4-state Potts model on the stacked triangular lattice, with J₁, J₂, J₃ and J₃′

The infinite stacked triangular lattice consists of the integer points (x, y, z), with metric R² = x² + xy + y² + 2z². Each site has one of 4 colours s, and H = Σ J δ(sᵢ, sⱼ), counting each pair once, with couplings labelled by symmetry class.

class | R² | example | pairs per site
1 | 1 | (0,0,0) to (1,0,0) | 3
2 | 2 | (0,0,0) to (0,0,1) | 1
3 | 3 | (0,0,0) to (1,0,1), Δz = ±1 | 6
3′ | 3 | (0,0,0) to (1,1,0), Δz = 0 | 3

Bound the ground-state energy per site, E₀, for (J₁, J₂, J₃, J₃′) = (5, 1, −3, 1), (−5, 3, 2, 3), (3, 2, −1, 1) and (3, 1, 1, −1).

With spatial averages P = ⟨δ(sᵢ, sⱼ)⟩, the energy per site is E = 3J₁P₁ + J₂P₂ + 6J₃P₃ + 3J₃′P₃′. An inequality that holds in every state of a small cluster can be averaged over all the cluster's symmetry images. That makes it a linear constraint on these moments in any configuration, periodic or not. Below, a, b, c, … are the values on a cluster's sites, in order, and brackets give the classes of their pairs. Each step adds a constraint that the last optimum violates, and minimizes E again. The steps were picked from a wider search, with the final certificate known.

For (5, 1, −3, 1), E = 15P₁ + P₂ − 18P₃ + 3P₃′. Term by term, E ≥ −18 at the moments (P₁, P₂, P₃, P₃′) = (0, 0, 1, 0).
On the triangle a (0,0,0), b (0,1,0), c (1,0,1) [ab in class 1; ac, bc in 3], weights 1, 1, −1 give ⟨Σ N²⟩ = 3 + 2P₁ − 4P₃ ≥ 1, or L₁ = 1 + P₁ − 2P₃ ≥ 0. Here N is the total weight of the sites of one colour, and 4 integers with a given sum have the least Σ N² when as equal as possible. It was −1 at the last optimum; now linear programming gives E ≥ −9 at (0, 0, 1/2, 0).
On the tetrahedron a (0,0,0), b (0,1,0), c (1,1,0), d (1,0,1) [ab, bc in 1; ad, bd, cd in 3; ac in 3′], weights 1, 1, 1, −1 give ⟨Σ N²⟩ = 4 + 4P₁ − 6P₃ + 2P₃′ ≥ 1+1, or L₂ = 1 + 2P₁ − 3P₃ + P₃′ ≥ 0. It was −1/2; now E ≥ −15/2 at (0, 0, 1/2, 1/2).
On a (0,0,0), b (1,0,0), c (0,1,0), d (1,1,0), e (1,0,1), f (0,1,1) [ab, ac, bc, bd, cd, ef in 1; be, cf in 2; ae, af, bf, ce, de, df in 3; ad in 3′], weights 1, 1, 1, 1, −1, −1 give ⟨Σ N²⟩ = 6 + 12P₁ − 4P₂ − 12P₃ + 2P₃′ ≥ 1+1, or L₃ = 2 + 6P₁ − 2P₂ − 6P₃ + P₃′ ≥ 0. It was −1/2; now E ≥ −33/5 at (1/5, 0, 3/5, 2/5).
On a (0,0,0), b (1,0,0), c (1,1,0), d (1,0,1), e (0,1,1), with [ab] for δ(a, b), add these lines, whose means follow the arrows:
  2([ab] + [bc] + [de]) → 6P₁
  −([ad] + [cd]) − 2([ae] + [be] + [ce]) → −8P₃
  [ac] → P₃′
Over 4⁵ states the least sum is −3, so L₄ = 3 + 6P₁ − 8P₃ + P₃′ ≥ 0. It was −1/5; now E ≥ −51/8 at (1/8, 0, 1/2, 1/4).
On a (0,0,0), b (1,0,0), c (0,1,0), d (1,1,0), e (1,0,1), f (0,1,1), add:
  [ab] + [ac] + [bd] + [cd] + [ef] → 5P₁
  −([ae] + [af] + [bf] + [ce] + [de] + [df]) → −6P₃
  [ad] → P₃′
Over 4⁶ states the least sum is −2, so L₅ = 2 + 5P₁ − 6P₃ + P₃′ ≥ 0. It was −1/8; now E ≥ −6 at (0, 0, 1/2, 1).
The certificate is E + 6 = 3L₅ + P₂, in which no term is negative. From above, a search of periodic cells suggests colour 1 where y + z ≡ 0 mod 2; otherwise colour 2 (2-site cell). Per cell 2 of 6, 0 of 2, 8 of 12 and 2 of 6 pairs are alike, and the moments are (1/3, 0, 2/3, 1/3), so E₀ = −6.
Relative to the ordering energy (a uniformly random configuration’s energy minus this one’s), 1/4 + 6 = 25/4, the gap went 192%, 48%, 24%, 9.6%, 6.0%, 0, and dropping one constraint reopens it to 6.0% (L₅). The simpler choice of colour 1 everywhere has moments (1, 1, 1, 1), so the certificate's nonzero terms are L₅ = 2 and P₂ = 1, and it lies 3·2 + 1 = 7 above the lower bound.

For (−5, 3, 2, 3), E = −15P₁ + 3P₂ + 12P₃ + 9P₃′. With L₁ to L₅, E ≥ −15 at (1, 0, 0, 0).
On (0,0,0), (1,0,0), (1,1,0) [ab, bc in 1; ac in 3′], weights 1, −1, 1 give ⟨Σ N²⟩ = 3 − 4P₁ + 2P₃′ ≥ 1, or L₆ = 1 − 2P₁ + P₃′ ≥ 0. It was −1; now E ≥ −15/2 at (1/2, 0, 0, 0).
On the centred triangle a (1,−1,0), b (−1,0,0), c (0,0,0), d (0,1,0) [ac, bc, cd in 1; ab, ad, bd in 3′], weights 1, 1, −1, 1 give ⟨Σ N²⟩ = 4 − 6P₁ + 6P₃′ ≥ 1+1, or L₇ = 1 − 3P₁ + 3P₃′ ≥ 0. It was −1/2; now E ≥ −7 at (2/3, 0, 0, 1/3).
The certificate is E + 7 = 6L₆ + L₇ + 3P₂ + 12P₃. Take colour 1 where y + 3z ≡ 0, 1 mod 6; colour 2 for 4, 5; otherwise colour 3 (6-site cell). Per cell 12 of 18, 0 of 6, 0 of 36 and 6 of 18 pairs are alike, which matches the optimum, so E₀ = −7.
Relative to the ordering energy, 9/4 + 7 = 37/4, the gap went 86%, 5.4%, 0, and dropping one constraint reopens it to 22% (L₆) or 5.4% (L₇). For general couplings the multipliers are −3J₁ − 3J₃′ on L₆, J₁ + 2J₃′ on L₇, J₂ on P₂ and 6J₃ on P₃. Varying J₃ alone, the proof holds for J₃ ≥ 0.

For (3, 2, −1, 1), E = 9P₁ + 2P₂ − 6P₃ + 3P₃′. With L₁ to L₇, E ≥ −2 at (0, 0, 1/3, 0).
The certificate is E + 2 = 2L₂ + 5P₁ + 2P₂ + P₃′. Take colour 1 at (0,0,0); colour 2 at (0,1,0); colour 3 at (0,1,1); otherwise colour 4, with periods (1,0,1), (1,0,−1), (0,2,0) (4-site cell). Per cell 0 of 12, 0 of 4, 8 of 24 and 0 of 12 pairs are alike, which matches the optimum, so E₀ = −2.
As P₃ = 1/3 − (1/3)L₂ + (2/3)P₁ + (1/3)P₃′, any configuration within ε of E₀ has 1/3 − (1/6)ε ≤ P₃ ≤ 1/3 + (1/3)ε.

For (3, 1, 1, −1), E = 9P₁ + P₂ + 6P₃ − 3P₃′. With L₁ to L₇, E ≥ −3 at (0, 0, 0, 1).
On a (0,0,0), b (1,0,0), c (0,1,0), d (0,0,1), e (1,0,1) [ab, ac, bc, de in 1; ad, be in 2; ae, bd, cd, ce in 3], unit weights give ⟨Σ N²⟩ = 5 + 8P₁ + 4P₂ + 8P₃ ≥ 4+1+1+1, or L₈ = −1 + 4P₁ + 2P₂ + 4P₃ ≥ 0. It was −1; now E ≥ −5/2 at (0, 1/2, 0, 1).
On a (0,0,0), b (1,0,0), c (0,1,0), d (0,0,1), e (1,0,1), f (0,1,1) [ab, ac, bc, de, df, ef in 1; ad, be, cf in 2; ae, af, bd, bf, cd, ce in 3], unit weights give ⟨Σ N²⟩ = 6 + 12P₁ + 6P₂ + 12P₃ ≥ 4+4+1+1, or L₉ = −2 + 6P₁ + 3P₂ + 6P₃ ≥ 0. It was −1/2; now E ≥ −7/3 at (0, 2/3, 0, 1).
The certificate is E + 7/3 = (1/3)L₉ + 7P₁ + 4P₃ + 3(1 − P₃′). Take colour 1 where 2x − 2y + 3z ≡ 0 mod 6; colour 2 for 3; colour 3 for 1, 4; otherwise colour 4 (6-site cell). Per cell 0 of 18, 4 of 6, 0 of 36 and 18 of 18 pairs are alike, which matches the optimum, so E₀ = −7/3.
Relative to the ordering energy, 13/4 + 7/3 = 67/12, the gap went 12%, 3.0%, 0, and dropping one constraint reopens it to 3.0% (L₉). For general couplings the multipliers are J₂/3 on L₉, 3J₁ − 2J₂ on P₁, 6J₃ − 2J₂ on P₃ and −3J₃′ on (1 − P₃′). Varying J₃ alone, the proof holds for J₃ ≥ 1/3.

The searches whose results were kept took 0.2 s, with candidate clusters and inequalities already listed.